Barta bounds for the 2pπ level of NeN¹⁶⁺ at R = 0.8

An electron in ℝ³ has H = −½Δ − 10/r_A − 7/r_B in atomic units, with A and B fixed 0.8 apart. With ξ = (r_A+r_B)/0.8 and η = (r_B−r_A)/0.8, 2pπ is ρe^(iφ)f(ξ)g(η), in cylindrical ρ and φ, where f has no node and g has no node. We enclose its energy E without any integral.

Bounds are rounded outwards (lower ones down, upper ones up). Gaps come from the printed bounds.

The atomic ψ = ρe^(iφ)exp(−5r_A) has Hψ/ψ = −25/2 − 7/r_B, which has no floor. With both cusps, ρe^(iφ)exp(−5r_A − (7/2)r_B) has Hψ/ψ = −149/8 − (35/2)cos θ, where AB subtends θ at the electron, so −289/8 ≤ E ≤ −9/8.

For E = −(25/8)p², 2r_Ar_B(H−E) acts on fg as the sum of
X = −(ξ²−1)∂² − 4ξ∂ + p²(ξ²−1) − 13.6ξ and Y = −(1−η²)∂² + 4η∂ + p²(1−η²) − 2.4η.
X's lowest eigenvalue α and Y's lowest β grow with p and cancel at 2pπ, so α + β ≥ 0 at some p proves E ≥ −(25/8)p². By Barta's inequality they lie within the ranges of Xf/f and Yg/g for positive trial functions.

From below, take p = 2.61, t = (ξ−1)/(ξ+1) in [0,1), and f = (ξ+1)^(0.61) e^(−2.61ξ)h(t). Then Xf/f has the term (5.22×2.61 − 13.6)ξ ≥ 0.0242, and the rest is −4.4042 − 0.9821t − [t(1−t)²h″ + (2 − 11.22t − 1.22t²)h′]/h. Put h = exp(∫v dt) with v = 0.08. That makes the rest
−4.5642 − 0.0909t + 0.1104t² − 0.0064t³,
whose turning and end values are −4.5642 at t = 0, −4.5834 at 0.43 and −4.5511 at 1. Adding the ξ term's 0.0242, α ≥ −4.560.
Put g = exp(∫v dη) with v = 0.93 + 1.26η − 0.44η². Then Yg/g = 6.8121 − 2.4η − 6.8121η² − (1−η²)(2.1249 + 1.4636η + 0.7692η² − 1.1088η³ + 0.1936η⁴) + 4η(0.93 + 1.26η − 0.44η²)
= 4.6872 − 0.1436η − 0.4164η² + 0.8124η³ + 0.5756η⁴ − 1.1088η⁵ + 0.1936η⁶,
whose turning and end values are 5.4800 at η = −1, 4.6172 at −0.58, 4.6973 at −0.13, 4.6168 at 0.47, 4.6454 at 0.82 and 4.6000 at 1. So β ≥ 4.600, α + β ≥ 0.04, and E ≥ −(25/8)(2.61)² ≥ −21.29. Here and below, coefficients are shown rounded, but each step and value uses the exact ones.

From above, take p = 2.59, and f = (ξ+1)^(0.62) e^(−2.59ξ)h(t). Then Xf/f has the term (5.18×2.62 − 13.6)ξ ≤ −0.0284, and the rest is −4.4516 − 1.0044t − [t(1−t)²h″ + (2 − 11.12t − 1.24t²)h′]/h. Put h = exp(∫v dt) with v = 0.08. That makes the rest
−4.6116 − 0.1212t + 0.112t² − 0.0064t³,
whose turning and end values are −4.6116 at t = 0, −4.6455 at 0.57 and −4.6272 at 1. Adding the ξ term's −0.0284, α ≤ −4.640.
Put g = exp(∫v dη) with v = 0.98 + 1.14η − 0.39η². Then Yg/g = 6.7081 − 2.4η − 6.7081η² − (1−η²)(2.1004 + 1.4544η + 0.5352η² − 0.8892η³ + 0.1521η⁴) + 4η(0.98 + 1.14η − 0.39η²)
= 4.6077 + 0.0656η − 0.5829η² + 0.7836η³ + 0.3831η⁴ − 0.8892η⁵ + 0.1521η⁶,
whose turning and end values are 4.6000 at η = −1, 4.2593 at −0.75, 4.6097 at 0.07, 4.5911 at 0.47, 4.5973 at 0.72 and 4.5200 at 1. So β ≤ 4.610, α + β ≤ −0.03, and E ≤ −(25/8)(2.59)² ≤ −20.96.

At p = 2.61, α's floor −4.560 becomes −5.37 without the coefficient 0.08. At p = 2.61, β's floor 4.600 becomes 0.88 without the coefficient 0.93, −0.44 without the coefficient 1.26 and 3.72 without the coefficient −0.44. Without (ξ+1)^(0.61), Xf/f would fall like −3.16ξ and give no bound.

Tuning p and the polynomials in the two exponents, of the listed degrees in t and η, gives these bounds on E. It starts from a fit to the finite-difference results below. The slack is how far the floors lie under α and β at the true p.
degrees | lower | upper | gap/(−E) | slack under α, β | time
0, 0 | −47.1 | −17.5 | 140% | 0.8, 7 | 4 ms
0, 1 | −36.2 | −19.9 | 77% | 0.8, 5 | 30 ms
1, 2 | −21.73 | −20.77 | 4.5% | 0.001, 0.4 | 70 ms
1, 3 | −21.17 | −21.04 | 0.62% | 0.001, 0.03 | 80 ms
2, 4 | −21.157 | −21.072 | 0.40% | 7×10⁻⁵, 0.02 | 90 ms
3, 6 | −21.1210 | −21.1163 | 0.022% | <10⁻⁶, 0.002 | 0.1 s
4, 8 | −21.11807 | −21.11778 | 0.0014% | <10⁻⁶, 7×10⁻⁵ | 0.1 s

Finite differences, uncertified, give E ≈ −21.1179 and α = −β ≈ −4.608. At degree 3, the best Yg/g touches its floor at −0.58 (weight 0.13), 0.46 (weight 0.72) and 1.00 (weight 0.15), the weights being the Lagrange multipliers of the search for the highest floor. As a distribution these have ⟨η⟩ = 0.41 and ⟨η²⟩ = 0.35, against the true 0.40 and 0.34.